Cluster expansion of a lattice gas on the two-sublattice honeycomb lattice: how to share the energy among clusters

The infinite two-sublattice honeycomb lattice consists of the integer points (x, y) with x − y ≡ 1 (type A) or 2 (type B) mod 3, with metric R² = x² + xy + y². Each site has an occupation n = 0 or 1, and H = Σ V nᵢnⱼ + Σ W nᵢnⱼnₖ − Σ μ nᵢ, counting each pair once, with couplings labelled by symmetry class. W₁ acts on every image of the triangle (1,0), (0,1), (0,2) (3/2 per site). W₂ acts on every image of the triangle (1,0), (2,0), (0,1) (3/2 per site).

class | R² | example | pairs per site
1 | 1 | (1,0) to (0,1), A–B | 3/2
2 | 3 | (1,0) to (0,2), A–A | 3/2
2′ | 3 | (2,0) to (0,1), B–B | 3/2

Bound the ground-state energy per site, E₀, for (V₁, V₂, V₂′, W₁, W₂, μ) = (6, 7, 4, −2, −2, 24), (4, 2, 1, −1, 1, 4) and (6, 1, 3, −1, −1, 11).

With spatial averages θ = ⟨n⟩, P = ⟨nᵢnⱼ⟩ and T = ⟨nᵢnⱼnₖ⟩, the energy per site is E = (3/2)V₁P₁ + (3/2)V₂P₂ + (3/2)V₂′P₂′ + (3/2)W₁T₁ + (3/2)W₂T₂ − (1/2)μθ_A − (1/2)μθ_B. If a cluster's energy ε averages to E over its symmetry images, then E₀ ≥ min ε. Equal shares divide each coefficient by the number of such terms in the cluster. Optimized shares, from a linear program, move weight between terms that are congruent under the lattice's symmetries. Consistent marginals also allow differences of congruent products that are not in H, which average to zero too. Every bound is checked exactly on all states. The clusters need not be nested, and a site's letter also stands for its value.

sites | cluster | terms in θ_A, θ_B, P₁, P₂, P₂′, T₁, T₂ | states up to symmetry
6 | a (1,0), b (2,0), c (0,1), d (2,1), e (0,2), f (1,2) | 3, 3, 6, 3, 3, 3, 3 | 20
7 | a (1,0), b (2,0), c (−1,1), d (0,1), e (2,1), f (0,2), g (1,2) | 4, 3, 7, 5, 3, 5, 3 | 80
10 | a (1,−1), b (−1,0), c (1,0), d (2,0), e (−1,1), f (0,1), g (−2,2), k (0,2), l (1,2), m (−1,3) | 3, 7, 9, 3, 12, 3, 9 | 208
12 | a (0,−2), b (2,−2), c (0,−1), d (1,−1), e (−2,0), f (−1,0), g (1,0), k (2,0), l (−1,1), m (0,1), o (−2,2), p (0,2) | 6, 6, 12, 9, 9, 9, 9 | 816

The 6-site cluster can be checked by hand. The table below lists its states up to symmetry, with their sums of the terms in θ_A, θ_B, P₁, P₂, P₂′, T₁, T₂, and their energies.
For (6, 7, 4, −2, −2, 24), equal shares for (θ_A, θ_B, P₁, P₂, P₂′, T₁, T₂) are (−4, −4, 3/2, 7/2, 2, −1, −1), which gives ε₁ ≥ −17/2.
For (4, 2, 1, −1, 1, 4), equal shares are (−2/3, −2/3, 1, 1, 1/2, −1/2, 1/2), which gives ε₂ ≥ −4/3.
For (6, 1, 3, −1, −1, 11), equal shares are (−11/6, −11/6, 3/2, 1/2, 3/2, −1/2, −1/2), which gives ε₃ ≥ −4.

abcdef | sums of its terms | 2ε₁ | 6ε₂ | 6ε₃
000000 | 0, 0, 0, 0, 0, 0, 0 | 0 | 0 | 0
000001 | 0, 1, 0, 0, 0, 0, 0 | −8 | −4 | −11
000010 | 1, 0, 0, 0, 0, 0, 0 | −8 | −4 | −11
000011 | 1, 1, 1, 0, 0, 0, 0 | −13 | −2 | −13
000110 | 2, 0, 0, 1, 0, 0, 0 | −9 | −2 | −19
000111 | 2, 1, 2, 1, 0, 1, 0 | −13 | 3 | −15
001001 | 0, 2, 0, 0, 1, 0, 0 | −12 | −5 | −13
001011 | 1, 2, 2, 0, 1, 0, 1 | −16 | 6 | −9
001100 | 1, 1, 0, 0, 0, 0, 0 | −16 | −8 | −22
001101 | 1, 2, 1, 0, 1, 0, 0 | −17 | −3 | −15
001110 | 2, 1, 1, 1, 0, 0, 0 | −14 | 0 | −21
001111 | 2, 2, 3, 1, 1, 1, 1 | −16 | 11 | −11
011001 | 0, 3, 0, 0, 3, 0, 0 | −12 | −3 | −6
011011 | 1, 3, 2, 0, 3, 0, 1 | −16 | 8 | −2
011110 | 2, 2, 2, 1, 1, 0, 0 | −15 | 5 | −14
011111 | 2, 3, 4, 1, 3, 1, 2 | −15 | 22 | 2
100110 | 3, 0, 0, 3, 0, 0, 0 | −3 | 6 | −24
100111 | 3, 1, 2, 3, 0, 1, 0 | −7 | 11 | −20
101111 | 3, 2, 4, 3, 1, 2, 1 | −9 | 22 | −10
111111 | 3, 3, 6, 3, 3, 3, 3 | −9 | 39 | 6

For (6, 7, 4, −2, −2, 24), take particles only at (1,0), (0,1), (1,2), with periods (3,0), (0,3) (6-site √3×√3 cell). Its moments (θ_A, θ_B, P₁, P₂, P₂′, T₁, T₂) are (1/3, 2/3, 2/9, 0, 1/3, 0, 1/9), so E₀ ≤ −25/3. The table gives a lowest state of each cluster under equal shares, and its lower bounds. Gaps, in brackets, are relative to the ordering energy (a uniformly random configuration’s energy minus this one’s), −51/8 + 25/3 = 47/24. Consistent marginals gain nothing over optimized shares on these clusters. An entry “same” repeats the bound to its left.

sites | lowest state | equal | optimized
6 | 001101 | −17/2 (8.5%) | same
7 | 0110101 | −73/7 (107%) | −25/3
10 | 1101001111 | −202/21 (66%) | −25/3
12 | 110010010011 | −12 (187%) | −25/3

So E₀ = −25/3. On 7 sites equal shares pick 0110101, which, averaged over the cluster's symmetries, gives ⟨c⟩ = 1 but ⟨a⟩ = 0, although these are congruent.

For (4, 2, 1, −1, 1, 4), take particles only at (1,0), (1,2), with periods (2,2), (−2,4) (8-site 2×2 cell). Its moments are (1/4, 1/4, 0, 0, 0, 0, 0), so E₀ ≤ −1. Gaps, in brackets, are relative to the ordering energy, 5/8 + 1 = 13/8. Consistent marginals gain nothing over optimized shares on these clusters.

sites | lowest state | equal | optimized
6 | 001100 | −4/3 (21%) | same
7 | 0110001 | −4/3 (21%) | −10/9 (6.8%)
10 | 0110001011 | −241/168 (27%) | −1
12 | 110010010011 | −2 (62%) | −1

So E₀ = −1. On 7 sites equal shares pick 0110001, which gives ⟨d⟩ = 0 but ⟨b⟩ = 1.

For (6, 1, 3, −1, −1, 11), take particles on type A and vacancies on type B. Its moments are (1, 0, 0, 1, 0, 0, 0), so E₀ ≤ −4. Gaps, in brackets, are relative to the ordering energy, −17/8 + 4 = 15/8. Consistent marginals gain nothing over optimized shares on these clusters.

sites | lowest state | equal | optimized
6 | 100110 | −4 | same
7 | 0110010 | −257/60 (15%) | −4
10 | 0010100011 | −733/168 (19%) | −4
12 | 110010010011 | −11/2 (80%) | −4

So E₀ = −4. On 7 sites equal shares pick 0110010, which gives ⟨ac⟩ = 1/2 but ⟨ae⟩ = 0.

The linear programs for the two largest clusters took 0.09 s on 10 sites and 0.3 s on 12 sites.